Bosons at fillings 2/3, 3 and 10 of the lowest Landau level, with dipolar repulsion and a contact force

Spinless bosons on the infinite plane are confined to the lowest Landau level, with ν particles per flux quantum. Lengths are in magnetic lengths. Parallel dipoles stand side by side in a frozen Gaussian transverse state with oscillator length 0.2. The net contact term is tuned to zero, and the rest falls as 1/r³. The pair potential is v(r) = 5 (4/√π) ∫₀^∞ s² exp(−s²r²) ds/(1 + 0.08s²)^(3/2). A contact force adds the pseudopotential V₀ = 1. We bound ε, the least interaction energy per particle less the uniform mean field, in this projected model.

Bounds are rounded outwards: lower ones and their terms down, and upper ones (the trial states' energies) up. Gaps and percentages come from the printed numbers.

The guiding centres Rⱼ have a structure factor s = ⟨|Σⱼ exp(ik·Rⱼ)|²⟩/N ≥ 0, averaged over angles and without the mean density's peak. Write x = k² and [f] = ∫s f exp(−x/2) dx. A particle has on average aₘ = 2ν − 2(−1)ᵐ + [Lₘ] ≥ 0 partners of relative angular momentum m, with Laguerre's Lₘ(x). The statistics make aₘ = 0 for odd m. With U = 1 + v̂/(4π), ε = ε₀ + [U]/2, where ε₀ = −½∫U exp(−x/2) dx = −8.485, rounded down. Since s ≥ 0, any W ≤ U has [W] ≤ [U]. A certificate is a W whose moment the constraints bound from below. Interval arithmetic proves each inequality for all x > 0.

ν = 2/3.
W = 7.9L₀ + 0.3L₁ = 8.2 − 0.3x ≤ U

x | 0.5 | 1 | 2 | 4 | 6 | 10 | 15
U | 9.389 | 8.827 | 8.113 | 7.241 | 6.664 | 5.884 | 5.241
W | 8.050 | 7.900 | 7.600 | 7.000 | 6.400 | 5.200 | 3.700

So [W] = 15.2 − 16.4ν + 7.9a₀, and ε ≥ −8.485 + 2.133 = −6.352.

ν = 3.
W = −1.16L₁ + 0.17L₃ = −0.99 + 0.65x + 0.51x²/2 − 0.17x³/6 ≤ U

x | 0.5 | 1 | 2 | 4 | 7.4 | 10 | 15
U | 9.389 | 8.827 | 8.113 | 7.241 | 6.349 | 5.884 | 5.241
W | −0.605 | −0.113 | 1.103 | 3.877 | 6.302 | 2.677 | −29.49

So [W] = 1.98 + 1.98ν, and ε ≥ −8.485 + 3.960 = −4.525.

ν = 10. Use the same certificate.

So [W] = 1.98 + 1.98ν, and ε ≥ −8.485 + 10.890 = 2.405.

From above, a condensate with one vortex in each cell of area 2π has ε = νΣU(G²) exp(−G²/2), over nonzero reciprocal vectors. The triangular lattice's first shells, of six each, have G² = 4π/√3 times 1, 3 and 4, where U = 6.379, 4.651 and 4.205. The table sums all shells, unrounded. Laughlin's 1/p state has aₘ = 0 for m < p, so its energy is at most the largest that the constraints then allow.

State | ν = 2/3 | ν = 3 | ν = 10
triangular vortex lattice | 0.68 | 3.06 | 10.18
square vortex lattice | 0.79 | 3.55 | 11.82
domains of Laughlin's 1/2 and a vortex lattice | −0.57 (lattice at ν = 1) | 5.49 (lattice at ν = 13/4) | –

Optimized lower bounds follow, first from the pair constraints up to a given m, and last with one group of them left out.

Constraints | ν = 2/3 | ν = 3 | ν = 10 | Time
s ≥ 0 alone | −8.49 | −8.49 | −8.49 | –
m ≤ 1 | −6.27 | −8.49 | −8.49 | 0.04 s
m ≤ 3 | −6.27 | −4.50 | 2.48 | 0.05 s
m ≤ 5 | −6.26 | −4.22 | 2.88 | 0.05 s
m ≤ 7 | −6.26 | −4.22 | 2.88 | 0.06 s
m ≤ 11 | −6.26 | −4.15 | 2.95 | 0.06 s
m ≤ 15 | −6.26 | −4.15 | 2.96 | 0.1 s
m ≤ 19 | −6.26 | −4.15 | 2.96 | 0.1 s
m ≤ 19 without the statistics' zeros | −6.26 | −8.49 | −8.49 | –
m ≤ 19 without aₘ ≥ 0 | −6.79 | −4.42 | 2.71 | –

With gaps relative to |ε₀|:
At ν = 2/3, −6.26 ≤ ε ≤ −0.57 (67%).
At ν = 3, −4.15 ≤ ε ≤ 3.06 (85%).
At ν = 10, 2.96 ≤ ε ≤ 10.18 (85%).

The first amplitudes at the relaxations' optima are uncertified, and 0 means under 0.0005.

m | 0 | 2 | 4 | 6
pseudopotential Vₘ | 9.10 | 0.260 | 0.0850 | 0.0450
ν = 2/3: aₘ with pair constraints | 0 | 4.84 | 1.55 | 0
ν = 3: aₘ with pair constraints | 5.35 | 19.71 | 0 | 20.59
in the best trial state | 6.96 | 18.39 | 0 | 25.71
ν = 10: aₘ with pair constraints | 21.58 | 62.65 | 0 | 80.25
in the best trial state | 23.19 | 61.31 | 0 | 85.71